Anisotropic two-mode Rabi model with a Kerr term: bounds on ⟨σz⟩

A doublet (σz = ±1, σ₊ = σ₋† = |↑⟩⟨↓|) couples to untruncated oscillators a and b. In units of a's quantum,
H = a†a + 1.25b†b + 2.5σz + 0.25a†²a² + 0.2(abσ₊ + a†b†σ₋) + 0.1(a†b†σ₊ + abσ₋).
Enclose ⟨σz⟩ in the lowest of the states that H connects to |0,0,↑⟩ (no quanta in a, none in b).

Bounds are rounded outwards (lower ones down, upper ones up), and pivots are rounded down. Widths come from the printed numbers.

abσ₋ annihilates |0,0,↑⟩, and a†b†σ₋ and a†b†σ₊ alternately generate |0,0,↑⟩, |1,1,↓⟩, |2,2,↑⟩, |3,3,↓⟩, |4,4,↑⟩, …. In this chain d(n) = ⟨n|H|n⟩ and β(n) = ⟨n−1|H|n⟩², counting sites from 0.
|2j,2j,↑⟩: d(2j) = 2j + 1.25(2j) + 2.5 + 0.25(2j)(2j−1) = j² + 4j + 2.5, β(2j) = 0.01(2j)².
|2j+1,2j+1,↓⟩: d(2j+1) = (2j+1) + 1.25(2j+1) − 2.5 + 0.25(2j+1)(2j) = j² + 5j − 0.25, β(2j+1) = 0.04(2j+1)².
Thus d = 2.5, −0.25, 7.5, 5.75, 14.5, 13.75, 23.5, 23.75, … and β = 0, 0.04, 0.04, 0.36, 0.16, 1, 0.36, 1.96, ….

The lowest state is a trial state for H + εσz, whose lowest level therefore obeys E(ε) ≤ E(0) + ε⟨σz⟩. So E(0) is needed from above, and E(±ε) from below. The state ψ = (14, −200, 5, −1) has Σψ² = 40222 and Σdψ² = 490 − 10000 + 187.5 + 5.75 = −9316.75, and the links subtract 2(2800√0.04 + 1000√0.04 + 5√0.36) ≥ 1526, so ⟨H⟩ ≤ (−9316.75 − 1526)/40222 ≤ −0.2695. Its own value of σz, (196 − 40000 + 25 − 1)/40222 ≈ −0.989, is no bound.

For ε = 0.05, d(2j) = j² + 4j + 2.55 and d(2j+1) = j² + 5j − 0.3. For any weight q > 0, a link can lower the energy by at most qψ(n)² + (β/q)ψ(n−1)², by a completed square. So H ≥ diag R, with R(n) = d(n) − q(n) − β(n+1)/q(n+1) and q(0) = 0. The weights q(2j) = 1.6(2j) and q(2j+1) = 1.6(2j+1) give
R(2j) = j² + 4j + 2.55 − 1.6(2j) − 0.025(2j+1) = j² + 0.75j + 2.525,
R(2j+1) = j² + 5j − 0.3 − 1.6(2j+1) − 0.00625(2j+2) = j² + 1.7875j − 1.9125.
Beyond site 3, R(n) ≥ R(5) = 5.6625 ≥ x = −0.3192, so there the pivots of H − x, eliminated inwards by p(n) = d(n) − x − β(n+1)/p(n+1), are at least q(n). From q(4) = 6.4, rounding down:
p(3): 6.0192 − 0.16/6.4 → 5.9942
p(2): 7.8692 − 0.36/5.9942 → 7.8091
p(1): 0.0192 − 0.04/7.8091 → 0.014
p(0): 2.8692 − 0.04/0.014 → 0.012
All are positive, so E(0.05) ≥ −0.3192.

For ε = −0.05, d(2j) = j² + 4j + 2.45 and d(2j+1) = j² + 5j − 0.2. The same q gives R(2j) = j² + 0.75j + 2.425 and R(2j+1) = j² + 1.7875j − 1.8125. Beyond site 3, R(n) ≥ R(5) = 5.7625 ≥ x = −0.2203, and from q(4) = 6.4:
p(3): 6.0203 − 0.16/6.4 → 5.9953
p(2): 7.6703 − 0.36/5.9953 → 7.6102
p(1): 0.0203 − 0.04/7.6102 → 0.015
p(0): 2.6703 − 0.04/0.015 → 0.0036
So E(−0.05) ≥ −0.2203.

Hence ⟨σz⟩ ≥ (−0.3192 + 0.2695)/0.05 = −0.994 and ⟨σz⟩ ≤ (−0.2695 + 0.2203)/0.05 = −0.984. With more digits in the energies:
last site kept | ε | lower | upper | width/range of σz
1 | ±0.1 | −1.12 | −0.86 | 0.13
1 | ±0.01 | −2.24 | 0.26 | 1.3
1 | ±0.001 | −13.5 | 11.5 | 13
3 | ±0.1 | −0.9891 | −0.9874 | 8.5e-4
3 | ±0.01 | −0.98839 | −0.98819 | 1.0e-4
3 | ±0.001 | −0.98847 | −0.98811 | 1.8e-4
5 | ±0.1 | −0.9891 | −0.9874 | 8.5e-4
5 | ±0.01 | −0.98838 | −0.98821 | 8.5e-5
5 | ±0.001 | −0.988302 | −0.988286 | 8.0e-6

The curvature −E″(0) ≈ 0.015 adds about 0.015|ε| to the width at small ε, while errors in the energies are divided by |ε|. From the row with last site 5 and ε = ±0.001, −0.988302 ≤ ⟨σz⟩ ≤ −0.988286.